Boundary terms in a cluster bound for the extended Hubbard model on the honeycomb lattice with second-neighbour bonds at n = 5/3

Spin-½ electrons move on an infinite two-dimensional lattice with sites A and B in each cell. Each cell's bonds, with the far end's cell offset in brackets, are of two types:
  α (first neighbours): A–B, B–A(1,0), B–A(0,1), with t = 1, V = 1
  β (second neighbours): A–A(1,0), B–B(1,0), A–A(0,1), B–B(0,1), A–A(1,−1), B–B(1,−1), with t = −0.5, V = 0.5
Each site has nine bonds.

  H = Σ_bonds [−t T_ij + V n_i n_j] + Σ_sites U d_i,

with T_ij = Σ_σ (c†_iσ c_jσ + h.c.), n_i = n_i↑ + n_i↓ and d_i = n_i↑ n_i↓. Here U = 12. There are n = 5/3 electrons per site, or 10/3 per cell, and e is the ground-state energy per site.

Take the cluster A01 B01 B10 A11, with sites numbered 1 to 4 in that order. Sites are named by position, so B10 is site B of cell (1,0). Which equalities between the means of equivalent operators raise its lower bound on e most, starting from equal weights?

Bounds are rounded outwards (lower ones down, upper ones up). Gaps and percentages come from the printed numbers.

Averaging a ground state over the lattice's symmetries keeps its energy and gives equivalent terms equal means. All sites are equivalent. So if a cluster operator h has the same total coefficient, for each type of term, as one cell of H − μ Σ n_i, then 2e − (10/3)μ = ⟨h⟩, which is at least the lowest level λ of h over all sectors of particle number and Sᶻ. Each bound has its own best μ, and a cluster's means refer to a mixture of the lowest states of h with the right density. The cluster has the bonds α 12 24 34, β 14 23. Equal weights give
  h = −(T_12 + T_24 + T_34) + 1.5(T_14 + T_23) + 6(d_1 + d_2 + d_3 + d_4) + (n_1 n_2 + n_2 n_4 + n_3 n_4) + 1.5(n_1 n_4 + n_2 n_3) − μ[0.5(n_1 + n_2 + n_3 + n_4)],
and e ≥ 14.0669 at μ ≈ 26.70. The largest sector has 36 states. Some of the means that should agree are (uncertified)
  d_1 0.823, d_2 0.530;
  T_12 0.568, T_24 0.916;
  n_1 n_2 2.709, n_2 n_4 2.178;
  n_1 1.821, n_2 1.513.

Upper bounds come from trial states. Uncorrelated sites, filled at random so as to minimize just the on-site terms, have energy 49/3. A Hartree–Fock state in a tripled cell (local spins up to 0.08, hardly any net spin) gives e ≤ 15.2621. Separate strips holding 13/18 of the bonds, in matrix-product states of bond dimension 120, give e ≤ 15.2541. A gap is the distance from a lower bound to 15.2541, relative to the energy 49/3 − 15.2541 ≈ 1.0792 gained over the uncorrelated sites.

If operators F and G are equivalent in the lattice, a multiple of F − G may be added to h, and the best one forces ⟨F⟩ = ⟨G⟩. Below, operators are averaged over the permutations generated by (1 3)(2 4). We write Y_ij = Σ_σ (c†_iσ c_jσ + h.c.)(n_i,−σ − n_j,−σ)² and R_kij = c†_k↑ c†_k↓ (c_i↓ c_j↑ + c_j↓ c_i↑) + h.c. For the five types of operator whose means disagree most, among simple ones on up to three orbitals, imposing just the most violated relation gives
  n_1 T_24 − n_2 T_34, with mean 0.749: e ≥ 14.2759;
  n_1 n_2 − n_2 n_4, with mean 0.531: e ≥ 14.2730;
  n_2 d_1 − n_2 d_4, with mean 0.501: e ≥ 14.2647;
  d_1 T_24 − d_2 T_34, with mean 0.401: e ≥ 14.2890;
  T_24 − T_12, with mean 0.348: e ≥ 14.2435.
Each step below makes such trials and keeps the best, reoptimizing all coefficients. An arrow is a translation, and ~ another symmetry.
step | F | G | their sites | ⟨F⟩, ⟨G⟩ before | both after | lower bound | its rise as a share of the starting gap
1 | d_1 T_24 | d_2 T_34 | A01 B01 A11 ~ B01 B10 A11 | 0.844, 0.443 | 0.549 | 14.2890 | 19%
2 | Y_12 | Y_24 | A01 B01 ~ B01 A11 | 0.118, 0.104 | 0.110 | 14.2905 | 0.1%
3 | R_234 | R_124 | B01 B10 A11 ~ A01 B01 A11 | −0.052, −0.061 | −0.057 | 14.2909 | 0.03%
4 | n_2 n_4 | n_1 n_2 | B01 A11 ~ A01 B01 | 2.725, 2.719 | 2.719 | 14.2910 | 0.01%

Steps 1, 2 and 3 bring in operators that h did not contain. Rounded to three decimals, the final certificate, at μ = 26.49, adds to h
  2.773(d_1 T_24 − d_2 T_34) + 0.478(Y_12 − Y_24) + 0.17(R_234 − R_124) + 0.036(n_2 n_4 − n_1 n_2).
With 0, 1, 2, … electrons the lowest levels are about 0.00, −15.29, −29.14, −40.55, −50.63, −56.28, −59.718, −59.719, −57.96. The proved minimum gives e ≥ [−59.7186 + 26.49 × 10/3]/2 = 14.2907. A separate certificate, not shown, has less rounded coefficients, and its own minimum over all particle numbers gives 14.2910.

Optimizing the weights of H's terms imposes 4 relations and gives 14.2910. Whole families, with S_i the spin at i, P_ij = c†_i↑ c†_i↓ c_j↓ c_j↑ + h.c., X_ij = Σ_σ (c†_iσ c_jσ + h.c.) n_i,−σ and S_ij = ½ c†_i σ c_j + h.c. (σ being the Pauli matrices), add next to nothing to that. The trials were of S_i·S_j, P_ij, X_ij, Y_ij, n_i d_j, d_i d_j, n_k T_ij, S_k·S_ij, R_kij, d_k T_ij, n_k S_i·S_j and d_k S_i·S_j, alone and in combination.

The gap 0.9631 of the best bound splits among the terms of H by the difference of their uncertified means:
term | coefficient per site | mean in the bound | in the best trial state | part of the gap
d_i | 12 | 0.6745 | 0.6715 | −0.0360
T_ij on α bonds | −1.5 | 0.6391 | 0.4582 | 0.2714
n_i n_j on α bonds | 1.5 | 2.7195 | 2.7374 | 0.0269
T_ij on β bonds | 1.5 | −0.6541 | −0.2459 | 0.6123
n_i n_j on β bonds | 1.5 | 2.7053 | 2.7642 | 0.0884
These approximate parts add up to 0.9630.

Result: 14.2910 ≤ e ≤ 15.2541, a gap of 89%. The lower bound comes from the separate certificate for step 4.